Bounds without integrals for a sextic potential on the half-line

(a) A particle on the half-line x > 0, with ψ(0) = 0, has H = −d²/dx² + V with V = 4x⁶ + 4x⁴ − 2x² (ħ²/2m = 1). E₀ is its lowest energy. Enclose E₀ between the extremes of local energies.
(b) As in (a), with V = 9x⁶ + 4x⁴ − 2x².

Bounds are rounded outwards (lower ones down, upper ones up). Gaps and percentages come from the rounded numbers as printed.

(a) Writing ψ = xf(x) makes f a radial function in 3 dimensions, with ∇²f = f″ + 2f′/x and weight x².

The positive function φ = exp(−∫W dx) has the local energy U = Hφ/φ = V + div W − W², where div W = W′ + 2W/x. Barta's inequality gives E₀ ≥ inf U. If φ has finite energy, its energy is an average of U, so E₀ ≤ sup U too.

With W = bx³ + ax, U = (4 − b²)x⁶ + (4 − 2ab)x⁴ + (−a² + 5b − 2)x² + 3a, and inf U is largest near a = 2.15 and b = 1.52. For W = 31x³/20 + 43x/20,
  div W = 31x²/4 + 129/20 and W² = 961x⁶/400 + 1333x⁴/200 + 1849x²/400
  U = 639x⁶/400 − 533x⁴/200 + 451x²/400 + 129/20
  U − 129/20 = 639x⁶/400 − 533x⁴/200 + 451x²/400 = (6929/4400)x²(x² − 11/13)² + x⁶/44 ≥ 0
so E₀ ≥ 129/20 = 6.45.

The same form can make sup U small instead. For W = 2x³ + 2x,
  div W = 10x² + 6 and W² = 4x⁶ + 8x⁴ + 4x²
  U = −4x⁴ + 4x² + 6
  7 − U = 4x⁴ − 4x² + 1 = 4(x² − 1/2)² ≥ 0
so E₀ ≤ 7. Here φ = e^(−x⁴/2 − x²) decays.

So 6.45 ≤ E₀ ≤ 7.00, a gap of 8.1% of the zero-point energy (6.78). Numerically (uncertified) E₀ ≈ 6.576. On the same scale the lower bound misses it by 1.9%, and the upper by 6.3%.

(b) With W = bx³ + ax, U = (9 − b²)x⁶ + (4 − 2ab)x⁴ + (−a² + 5b − 2)x² + 3a, and inf U is largest near a = 2.50 and b = 2.05. For W = 2x³ + 5x/2,
  div W = 10x² + 15/2 and W² = 4x⁶ + 10x⁴ + 25x²/4
  U = 5x⁶ − 6x⁴ + 7x²/4 + 15/2
  U − 119/16 = 5x⁶ − 6x⁴ + 7x²/4 + 1/16 = 5x²(x² − 5/8)² + (1/4)(x² − 1/2)² + 3x²/64 ≥ 0
so E₀ ≥ 119/16 > 7.43.

The same form can make sup U small instead. For W = 3x³ + 2x,
  div W = 15x² + 6 and W² = 9x⁶ + 12x⁴ + 4x²
  U = −8x⁴ + 9x² + 6
  273/32 − U = 8x⁴ − 9x² + 81/32 = 8(x² − 9/16)² ≥ 0
so E₀ ≤ 273/32 < 8.54. Here φ = e^(−3x⁴/4 − x²) decays.

So 7.43 ≤ E₀ ≤ 8.54, a gap of 14% of the zero-point energy (7.87). Numerically (uncertified) E₀ ≈ 7.692. On the same scale the lower bound misses it by 3.3%, and the upper by 11%.